Lower bounds from smaller clusters, for a biexciton with hole masses 10 and 1 and electron mass 10

Four point charges move in continuous three-dimensional space, with H = Σ pᵢ²/2mᵢ + Σᵢ<ⱼ qᵢqⱼ/rᵢⱼ and ħ = 1. Particles 1 to 4 have charges +1, −1, −1, +1 and masses 10, 10, 10, 1. E is the bottom of the spectrum, at zero total momentum, with identical particles symmetric in space. Labels such as 12 name groups of particles. Bound E by splitting H.

Bounds are rounded outwards (lower ones down, upper ones up). Gaps, and percentages of them, come from the printed numbers.

If H is split into pieces, E is at least the sum of their ground energies. An attraction −g/r with kinetic energy νk²/2, where the momentum k is conjugate to the separation, has the ground energy −g²/(2ν). An isolated pair has ν = 1/mᵢ + 1/mⱼ:
attracting pairs | g | ν | energy alone
12, 13 | 1 | 0.2 | −2.5
24, 34 | 1 | 1.1 | −5/11

Drop the repulsions (14, 23) and divide each particle's kinetic energy equally among its attractions. Rounded down, the pairs get ν₁₂ = ν₁₃ = 0.1; ν₂₄ = ν₃₄ = 0.55, so E ≥ −½[2 × 1/0.1 + 2 × 1/0.55] ≥ −11.819. Better, particle 1 gives 0.5 to 12 and 0.5 to 13; 2 gives all to 12; 3 gives all to 13; 4 gives 0.5 to 24 and 0.5 to 34. Then ν₁₂ = ν₁₃ = 0.15; ν₂₄ = ν₃₄ = 0.5, and E ≥ −½[2 × 1/0.15 + 2 × 1/0.5] ≥ −8.667.

At zero total momentum p₁ can be eliminated, and any combination Σcₙpₙ with cⱼ − cᵢ = 1 (and c₁ = 0) is conjugate to the separation of i and j. A semidefinite program picks
k₁₂ = p₂ + 0.275p₃ + 0.495p₄, ν₁₂ = 0.1838
k₁₃ = 0.275p₂ + p₃ + 0.495p₄, ν₁₃ = 0.1838
k₂₄ = −0.054p₂ + 0.023p₃ + 0.946p₄, ν₂₄ = 0.563
k₃₄ = 0.023p₂ − 0.054p₃ + 0.946p₄, ν₃₄ = 0.563
To three decimals, Σνk² is 0.2p₂² + 0.2p₃² + 1.098p₄² + 0.199p₂·p₃ + 0.199p₂·p₄ + 0.199p₃·p₄, and twice the kinetic energy is 0.2p₂² + 0.2p₃² + 1.1p₄² + 0.2p₂·p₃ + 0.2p₂·p₄ + 0.2p₃·p₄. Unrounded, the latter minus the former is positive semidefinite. So E ≥ −½[2 × 1/0.1838 + 2 × 1/0.563] ≥ −7.217.

A triple can also keep part of a repulsion. Each takes a positive part of the kinetic form, which fixes its three ν (rounded here, with their shares of the isolated values; the rest of each is spent in triples that lack that pair). Its energy is at least inf (hφ)/φ for its Hamiltonian h and any φ > 0 (Barta). Here log φ is a polynomial of 255 terms in compactified distances, and Bernstein expansions verify the infimum. With optimized shares:
123: potential −0.79/r₁₂ − 0.79/r₁₃ + 0.86/r₂₃, with ν₁₂ = 0.1524 (76%), ν₁₃ = 0.1524 (76%), ν₂₃ = 0.0979 (49%). Its pair 12 alone would have −2.048, and the triple is above −2.0786.
124 (and likewise 134): potential −0.21/r₁₂ − 0.66/r₂₄ + 0.5/r₁₄, with ν₁₂ = 0.04714 (24%), ν₂₄ = 0.41312 (38%), ν₁₄ = 0.23236 (21%). Its pair 24 alone would have −0.5272, and the triple is above −0.5339.
234: potential −0.34/r₂₄ − 0.34/r₃₄ + 0.14/r₂₃, with ν₂₄ = 0.4431 (40%), ν₃₄ = 0.4431 (40%), ν₂₃ < 0.0001. Its pair 24 alone would have −0.1304, and the triple is above −0.2728.
So E ≥ −2.0786 − 2 × 0.5339 − 0.2728 ≥ −3.420.

Alternatively, keep all six forces. At each distance R of its nuclei, a hydrogen molecule's electrons lie above the clamped curve W(R), which includes 1/R and is bounded below separately. Let −ε(s) be the resulting lower bound on the nuclear motion sk²/2 + W, so that ε(0) = 1.1746. Let 2 and 3 play the molecule's electrons, with an inverse mass of at least a = 0.1, and keep only the relative motion of 1 and 4, whose inverse masses, rounded down, add up to ν = 1.1. Scaling gives s = ν/a ≥ 11, and E ≥ −ε/a = −1.0118/0.1 ≥ −10.118. Better, give a share θ of the whole potential to this molecule, with a = 0.098, and the rest to a second, of opposite charges, in which 1 and 4 play the electrons, with inverse mass b = 0.1. What is left lets the nuclei vibrate with s = (1.1 − 2b)/a ≥ 9.1 and (0.2 − 2a)/b ≥ 0.04. So E ≥ −1.0118θ²/a − 1.1181(1 − θ)²/b, whose maximum, near θ = 0.520, is at least −5.368. The value ε = 1.0118 isn't set by the well, but is all that is proved about W beyond R = 170.

From above, 200 correlated Gaussians give E ≤ −3.079, in ball arithmetic. Relative to that energy:
pieces | E ≥ | gap | seconds
pairs, equal shares | −11.819 | 284% | –
pairs, tuned shares | −8.667 | 181% | –
pairs, mixed momenta | −7.217 | 134% | 0.02
triples | −3.420 | 11% | 72
one hydrogen molecule | −10.118 | 229% | –
two hydrogen molecules | −5.368 | 74% | –
Thus −3.420 ≤ E ≤ −3.079, from the row for triples. Triples close 92% of the gap that pairs leave.

The rest is uncertified. The triples' own trial energies add up to −3.376, so up to about 13% of their gap comes from bounding them, and the rest from the splitting. With the repulsions dropped, the best triples would give about −7.06. In the Gaussian state the repulsion is 0.786 (14) and 1.59 (23), or 57% of the pairs' gap of 4.138. Each triple's mean in that state exceeds its bound. The last column is the loss, relative to |E|, of the best splitting without that triple and its copies.
triple | mean | excess, over all copies | loss without it
123 | −2.0399 | 0.0387 | 69%
124 (×2) | −0.4355 | 0.1968 | 27%
234 | −0.1687 | 0.1041 | 5.2%

The relaxations' optimal ⟨1/r⟩, beside the Gaussian state's:
pairs | coupling | pairs' optimum | triples' optimum | Gaussians
12, 13 | −1 | 5.44 | 3.1 | 3.42
14 | +1 | dropped | 0.46 | 0.786
23 | +1 | dropped | 0.88 | 1.59
24, 34 | −1 | 1.78 | 0.95 | 0.849